Weighted Anderson clusters for the spin-(½, 1, 1) Heisenberg strip of corner-sharing triangles with pendant spins

Each cell n ∈ ℤ has spins aₙ, bₙ and cₙ of lengths ½, 1 and 1 (ħ = 1), and

H = Σₙ [aₙ·bₙ + bₙ·aₙ₊₁ + aₙ·aₙ₊₁ + bₙ·cₙ].

Bound the ground-state energy per cell, e, by sharing each coupling among its copies in a finite cluster, equally and then optimally.

Gaps come from the printed, rounded bounds.

If the translates of K add up to H, then e is at least K's lowest level. All bounds are verified and rounded outwards. On the consecutive sites a₁, b₁, c₁, a₂ (written a₁…a₂), equal shares give

K = a₁·b₁ + b₁·a₂ + a₁·a₂ + b₁·c₁.

For total spin 0, with a₁ + b₁ of length ½ or 3/2, the matrix is [[−25/12, √2/3], [√2/3, −29/12]]. The sectors of K begin at −2.75 for total spin 0 (2 multiplets), −2.75 for 1 (4), −0.75 for 2 (3) and 2.25 for 3 (1). So e ≥ −2.75.

On a₁…a₃, equal shares give

K = (1/2) (a₁·b₁ + a₂·b₂ + b₁·a₂ + b₂·a₃ + a₁·a₂ + a₂·a₃ + b₁·c₁ + b₂·c₂).

The lowest sectors of K begin at −2.721 for total spin ½ (30 multiplets), −2.7235 for 3/2 (42), −1.914 for 5/2 (34) and −0.869 for 7/2 (18). So e ≥ −2.724.

The lowest multiplet has ⟨a₁·b₁⟩ = −0.77 and ⟨a₂·b₂⟩ = −0.61; ⟨b₁·a₂⟩ = −0.61 and ⟨b₂·a₃⟩ = −0.77. To first order, moving part of a positive coupling to a copy with a higher mean raises the level. Optimizing and rounding gives

K = 0.44 a₁·b₁ + 0.56 a₂·b₂ + 0.56 b₁·a₂ + 0.44 b₂·a₃ + 0.5 a₁·a₂ + 0.5 a₂·a₃ + 0.5 b₁·c₁ + 0.5 b₂·c₂.

The lowest sectors of K begin at −2.711 for total spin ½, −2.712 for 3/2, −1.961 for 5/2 and −0.950 for 7/2. So e ≥ −2.712.

Matrix-product states of bond dimension χ give e ≤ −2.544 (χ = 2), −2.681 (χ = 4), −2.687 (χ = 8) and −2.688 (χ = 16 to 48). For 9 of the 16 clusters tried, picked by their results, the table has the lower bound with equal shares, that level's total spin, and the bound with optimized shares. A gap is the distance to −2.688 as a fraction of |e| ≈ 2.688.

cluster | spins | states | equal shares | total spin | gap | optimized | gap | time
a₁…a₂ | 4 | 36 | −2.75 | degenerate | 2.3% | −2.75 | 2.3% | 0.01 s
c₁…a₃ | 5 | 108 | −2.75 | degenerate | 2.3% | −2.75 | 2.3% | 0.01 s
a₁…c₂ | 6 | 324 | −2.985 | 0 | 11% | −2.75 | 2.3% | 0.07 s
a₁…a₃ | 7 | 648 | −2.724 | 3/2 | 1.3% | −2.712 | 0.89% | 0.05 s
b₁…b₃ | 7 | 972 | −3.098 | 1 | 15% | −2.75001 | 2.3% | 0.1 s
c₁…c₃ | 7 | 972 | −2.985 | 1 | 11% | −2.75001 | 2.3% | 0.06 s
c₁…a₄ | 8 | 1944 | −2.724 | degenerate | 1.3% | −2.712 | 0.89% | 0.2 s
a₁…c₃ | 9 | 5832 | −2.841 | ½ | 5.7% | −2.712 | 0.89% | 1 s
a₁…a₄ | 10 | 11664 | −2.713 | 2 | 0.93% | −2.702 | 0.52% | 1 s

So −2.702 ≤ e ≤ −2.688. The lower bound comes from the row a₁…a₄, by a separate certificate that is not printed. Optimized, a₁…a₃ already beats the −2.713 of ten spins with equal shares. The cluster b₁…b₃, which cuts a₁·b₁, a₁·a₂ on the left and b₃·a₄, a₃·a₄, b₃·c₃ on the right, leaves an optimized gap of 0.06201, which is 2.6 times the 0.024 of a₁…a₃, which cuts b₀·a₁, a₀·a₁ on the left and a₃·b₃, a₃·a₄ on the right. On a₁…a₃ optimizing gains 0.012. With the rest kept equal, reweighting aₙ·bₙ alone recovers 11% of the unrounded gain; bₙ·aₙ₊₁ alone, 11%; aₙ·aₙ₊₁ alone, under 0.1%; bₙ·cₙ alone, under 0.1% (separate gains need not add up).

On a₁…a₄, the rounded shares below, listed from left to right, prove e ≥ −2.703. This cluster's −2.702 in the table above uses the shares before rounding. At the optimum, some state of the lowest level gives all copies of a term one mean. The means are uncertified.

term | copies' means at equal shares | new shares | common mean at the optimum | trial state
aₙ·bₙ | −0.78, −0.64, −0.59 | 0.238, 0.444, 0.318 | −0.617 | −0.619
bₙ·aₙ₊₁ | −0.59, −0.64, −0.78 | 0.319, 0.443, 0.238 | −0.617 | −0.619
aₙ·aₙ₊₁ | 0.20, 0.17, 0.20 | 0.275, 0.451, 0.274 | 0.139 | 0.156
bₙ·cₙ | −1.55, −1.59, −1.55 | 0.288, 0.425, 0.287 | −1.607 | −1.608

With coupling J on bₙ·cₙ, the cluster a₁…a₃ has these rounded best shares. The upper bounds use χ ≤ 16.

J | equal-share bound | shares of aₙ·bₙ | bₙ·aₙ₊₁ | aₙ·aₙ₊₁ | bₙ·cₙ | e ≥ | e ≤
0.25 | −1.715 | 0.25, 0.75 | 0.75, 0.25 | 0.5, 0.5 | 0.125, 0.125 | −1.613 | −1.578
0.5 | −2.007 | 1/3, 2/3 | 2/3, 1/3 | 0.5, 0.5 | 0.25, 0.25 | −1.958 | −1.922
1.5 | −3.664 | 0.46, 0.54 | 0.54, 0.46 | 0.5, 0.5 | 0.75, 0.75 | −3.659 | −3.617
2 | −4.632 | 0.46, 0.54 | 0.54, 0.46 | 0.5, 0.5 | 1, 1 | −4.629 | −4.585